Where the heavier nuclei go in He₂H₃⁶⁺ as a piece of the face-centred cubic lattice

Sites 1–5 are fixed at (0,1,0), (1,0,0), (1,2,0), (2,0,1) and (2,2,1), in units of 2.2/√2. Arrangement I has He on 1 and 2; II has He on 1 and 4; III has He on 2 and 3; IV has He on 2 and 4; V has He on 2 and 5; VI has He on 4 and 5. The other sites hold protons. An electron in ℝ³ has H = −½Δ − Σ Zᵢ/rᵢ in atomic units, Zᵢ being the 5 charges and rᵢ its distances to them. How do I, II, III, IV, V and VI rank by the ground energy E, and by E + U with the nuclear repulsion U?

Bounds are rounded outwards (lower ones down, upper ones up). Differences and the percentage come from the printed bounds.

First, each one's point group, its repulsion, and the upper bound from an atomic orbital exp(−Zᵢrᵢ) on the best site:
I (C₁): U = 9/2.2 + 3/√9.68 + 7/√14.52 is in [6.89216, 6.89217]. Site 2 feels the potential 3/2.2 + 1/3.11 + 1/3.81 ≈ 1.95, and gives E ≤ −3.94.
II (C₁): U = 7/2.2 + 3/√9.68 + 9/√14.52 is in [6.50794, 6.50795]. Site 1 feels the potential 2/2.2 + 3/3.81 ≈ 1.70, and gives E ≤ −3.69.
III (Cs): U = 8/2.2 + 5/√9.68 + 6/√14.52 is in [6.81801, 6.81802]. Site 2 feels the potential 2/2.2 + 2/3.11 + 1/3.81 ≈ 1.81, and gives E ≤ −3.81.
IV (C₁): U = 8/2.2 + 4/√9.68 + 7/√14.52 is in [6.75903, 6.75904]. Site 2 is as in I.
V (C₁): U = 7/2.2 + 4/√9.68 + 8/√14.52 is in [6.56692, 6.56693]. Site 2 feels the potential 2/2.2 + 1/3.11 + 2/3.81 ≈ 1.76, and gives E ≤ −3.75.
VI (Cs): U = 6/2.2 + 5/√9.68 + 8/√14.52 is in [6.43378, 6.43379]. Site 4 feels the potential 1/2.2 + 2/3.11 + 2/3.81 ≈ 1.62, and gives E ≤ −3.62.

By Lieb's monotonicity theorem, E can't fall if none of the 10 distances shrinks. No matching of equal nuclei does that for any two of I, II, III, IV, V and VI.

Write E = −k²/2. Relative to −½Δ + k²/2, each k/rᵢ has the eigenvalue 1/n on the nth shell of Sturmians (hydrogen orbitals with exponent k) about its site. Raising these to 1/(N+1) past shell N can only strengthen the attraction, and dropping them only weaken it, so finite matrices enclose E (Birman–Schwinger). The table has these enclosures, and how many of the 15 pairs they order.
N | I | II | III | IV | V | VI | by E | by E+U | time
2 | [−6.74, −2.49] | [−6.73, −2.23] | [−6.73, −2.32] | [−6.74, −2.45] | [−6.73, −2.23] | [−6.73, −2.20] | 0 | 0 | 0.1 s
4 | [−4.70, −3.39] | [−4.59, −3.00] | [−4.61, −3.22] | [−4.68, −3.30] | [−4.59, −3.04] | [−4.56, −2.97] | 0 | 0 | 0.2 s
6 | [−4.28, −3.81] | [−4.02, −3.40] | [−4.12, −3.63] | [−4.24, −3.77] | [−4.05, −3.46] | [−3.97, −3.38] | 0 | 0 | 0.7 s
9 | [−4.15, −3.99] | [−3.83, −3.62] | [−3.97, −3.80] | [−4.10, −3.94] | [−3.87, −3.67] | [−3.78, −3.58] | 8 | 1 | 6.1 s

N = 9 leaves open I/IV, II/III, II/V, II/VI, III/IV, III/V, V/VI in E, and I/II, I/III, I/IV, I/V, I/VI, II/III, II/IV, II/V, II/VI, III/V, III/VI, IV/V, IV/VI, V/VI in E + U. The ground state is invariant under its point group, and the same shells give a floor ρ under the second invariant level. So an invariant Gaussian trial function with variance σ² has Temple's E ≥ ⟨H⟩ − σ²/(ρ − ⟨H⟩).
I: 565 functions (18 s) give E ≤ ⟨H⟩ ≤ −4.08301 and σ² ≤ 0.000289; with ρ = −3.86, E(I) ≥ −4.08301 − 0.000289/0.22301 ≥ −4.0844.
II: 565 functions (26 s) give E ≤ ⟨H⟩ ≤ −3.73973 and σ² ≤ 0.000133; with ρ = −3.7, E(II) ≥ −3.73973 − 0.000133/0.03973 ≥ −3.7431.
III: 308 functions (12 s) give E ≤ ⟨H⟩ ≤ −3.893792 and σ² ≤ 0.000213; with ρ = −2.75, E(III) ≥ −3.893792 − 0.000213/1.143792 ≥ −3.89398.
IV: 565 functions (18 s) give E ≤ ⟨H⟩ ≤ −4.03619 and σ² ≤ 0.000264; with ρ = −3.78, E(IV) ≥ −4.03619 − 0.000264/0.25619 ≥ −4.0373.
V: 565 functions (20 s) give E ≤ ⟨H⟩ ≤ −3.78636 and σ² ≤ 0.000140; with ρ = −3.7, E(V) ≥ −3.78636 − 0.000140/0.08636 ≥ −3.7880.
VI: 308 functions (8.7 s) give E ≤ ⟨H⟩ ≤ −3.691691 and σ² ≤ 0.000272; with ρ = −2.84, E(VI) ≥ −3.691691 − 0.000272/0.851691 ≥ −3.69202.

With the best bounds above, the differences in E are IV − I in [0.0457, 0.0483], III − IV in [0.1422, 0.1436], V − III in [0.1057, 0.1077], II − V in [0.0432, 0.0483] and VI − II in [0.0477, 0.0515]. So I < IV < III < V < II < VI. The widest enclosure is 0.86% of the least difference between I and VI, 0.39099. Despite a smaller U, IV binds the electron better than III. The differences in E + U are VI − IV in [0.0189, 0.0204], II − VI in [0.0227, 0.0265], V − II in [0.0107, 0.0158], I − V in [0.0271, 0.0303] and III − I in [0.1148, 0.1165]. So IV < VI < II < V < I < III. I beats III, IV beats II, IV beats V and IV beats VI in spite of more repulsion.